An exciton moving across a magnetic field

An electron and a hole with mass ratio m_h/m_e = 4 have pseudomomentum K = 4 across a field B = 1, which puts their guiding centres K/B = 4 apart. In units with reduced mass and Coulomb coupling 1, their relative motion has H = ½(p + A)² + 0.08(x − 4)² + 0.08y² − 1/r, with A = (−0.3y, 0.3x, 0). Enclose E, the lowest level with even parity under z → −z, in the 3D continuum.

Bounds, including intermediate ones, are rounded outwards (lower ones down, upper ones up). Gaps and percentages come from the printed numbers.

Expanded, H = H₀ − 1/r with H₀ = ½p² + 0.125ρ² − 0.64x + 0.3L_z + 1.28, where ρ² = x² + y². Its normal modes have Ω⁴ − 0.68Ω² + 0.0256 = 0, or Ω = 0.2 and 0.8, and motion along z is free. So its spectrum in the sector starts at E₀ = 0.5.

By the diamagnetic inequality, 0.44(p + A)² − 1/r ≥ −0.5/0.88. The rest of H is at least 0.1431, so E ≥ −0.4251. Giving 0.175p² to the attraction puts its level n = 1 at −0.5/0.35. Then H₀ − 0.175p² has Ω⁴ − 0.505Ω² + 0.005256 = 0, or Ω = 0.10311 and 0.70311; and a classical minimum of −0.55614, so it's at least −0.1531. Together, E ≥ −1.5817. From above, the trial function e^(−λr) with nℓ, m = 1s, 0 has ⟨H⟩ = 0.5λ² − λ + 1.28 + 0.25/λ², and λ = 1.3 gives E ≤ 0.9730.

To prove E ≥ ε, show that H − ε has no negative eigenvalue. For a share t of the kinetic energy, write H − ε = [t(p² + λ²)/2 − 1/r] + W. The bracket is diagonal in the Sturmians, which are Coulomb functions with the common exponent λ and ⟨1/r⟩ = 1. Its entries are tλn − 1, with n = radial nodes + ℓ + 1, so only the first few are negative. If W ≥ 0, then W ≥ WP(PWP)⁻¹PW for any projector P (Aronszajn), and with P on a few Sturmians that leaves a finite matrix. For one function φ, with w = ⟨s, Wφ⟩ on each Sturmian s, the determinant changes sign, so that one negative eigenvalue is lifted, if ⟨φ, Wφ⟩ + Σw²/(tλn − 1) < 0. Sturmians left out of a table have w = 0.

Take t = 0.26, λ = 2 and ε = −0.41. Then H₀ − 0.13p² has Ω⁴ − 0.55Ω² + 0.009025 = 0, or Ω = 0.130116 and 0.730116; and a classical minimum of −0.315284, so it's at least 0.11483. That is at least ε + tλ²/2 = 0.11, so W ≥ 0. For the single Sturmian φ with nℓ, m = 1s, 0, which L_z annihilates,
  Wφ = [1.48/r − 0.31 + 0.125ρ² − 0.64x]φ.
The table has each operator's element between s and φ at λ = 1. By scaling, w is their sum with the weights −0.31/2 = −0.155, 0.125/2³ = 0.015625 and −0.64/2² = −0.16, plus 1.48 for s = φ.
s (nℓ, m) | overlap | ρ² | x | w | tλn − 1 | w²/(tλn − 1)
1s, 0 | 1 | 2 | 0 | 1.356 | −0.48 | −3.831
2s, 0 | −√2/2 | −3√2 | 0 | 0.04331 | 0.04 | 0.04689
2p, 1 | 0 | 0 | −1 | 0.1600 | 0.04 | 0.6400
2p, −1 | 0 | 0 | 1 | −0.1600 | 0.04 | 0.6400
3s, 0 | 0 | 2√3 | 0 | 0.05413 | 0.56 | 0.0052
3p, 1 | 0 | 0 | 1/2 | −0.08000 | 0.56 | 0.011
3p, −1 | 0 | 0 | −1/2 | 0.08000 | 0.56 | 0.011
3d, 0 | 0 | −√6 | 0 | −0.03827 | 0.56 | 0.0026
4s, 0 | 0 | −1 | 0 | −0.01563 | 1.08 | 2.3e-4
4d, 0 | 0 | 1 | 0 | 0.01563 | 1.08 | 2.3e-4
The last column and ⟨φ, Wφ⟩ = 1.356 add up to −1.1 < 0. That lifts the bracket's only negative entry, so E ≥ −0.41.

Now P takes all Sturmians with n ≤ N. The upper bound is Rayleigh–Ritz's in the same shells, with its own λ, and both are checked in interval arithmetic.
N | functions | λ | t | lower | upper | gap/binding | seconds, given λ
1 | 1 | 2 | 0.26 | −0.41 | 0.98 | 6.6 | 0.02
2 | 4 | 1.8 | 0.2 | −0.09 | 0.69 | 3.7 | 0.02
3 | 10 | 1.8 | 0.15 | 0.07 | 0.58 | 2.4 | 0.02
5 | 35 | 2 | 0.097 | 0.190 | 0.45 | 1.2 | 0.03
7 | 84 | 2 | 0.084 | 0.240 | 0.366 | 0.60 | 0.08
10 | 220 | 2 | 0.075 | 0.268 | 0.309 | 0.19 | 0.3
14 | 560 | 2.5 | 0.052 | 0.2803 | 0.2883 | 0.038 | 2
The binding energy obeys 0.2117 ≤ E₀ − E ≤ 0.2197, and relative gaps use its lower end. The earlier lower bounds fall short of the best upper one by 337% (diamagnetic inequality), 883% (shared kinetic energy) and 330% (one-function projection).

Perturbation theory from −1/2 adds 1.53 at first order, and −43/192 (ℓ = 0), −0.9216 (ℓ = 1) and −5/96 (ℓ = 2) at second order. Its total, −0.168, is below the best lower bound by 212% of the binding energy.

Keeping only the lowest angular momenta, at N = 10 and the same λ, with t searched afresh:
max ℓ | its weight in ψ at N = 14 (uncertified) | lower | upper
0 | 0.0420 | −0.41 | 0.96
1 | 0.1012 | −0.09 | 0.68
2 | 0.1444 | 0.07 | 0.56
3 | 0.1677 | 0.15 | 0.48
4 | 0.1636 | 0.196 | 0.43

The best Ritz function's moments (uncertified), with the first trial's in brackets, are ⟨1/r⟩ ≈ 0.265 (1.30), ⟨x²⟩ ≈ 13.6 (0.592), ⟨y²⟩ ≈ 0.979 (0.592), ⟨z²⟩ ≈ 4.24 (0.592), ⟨x⟩ ≈ 3.54 (0) and ⟨L_z⟩ ≈ −3.73 (0).

Varying m_h/m_e, which leaves E₀ the same:
m_h/m_e | binding at least | at most
1.25 | 0.2097 | 0.2131
2 | 0.2084 | 0.2156
4 | 0.2117 | 0.2197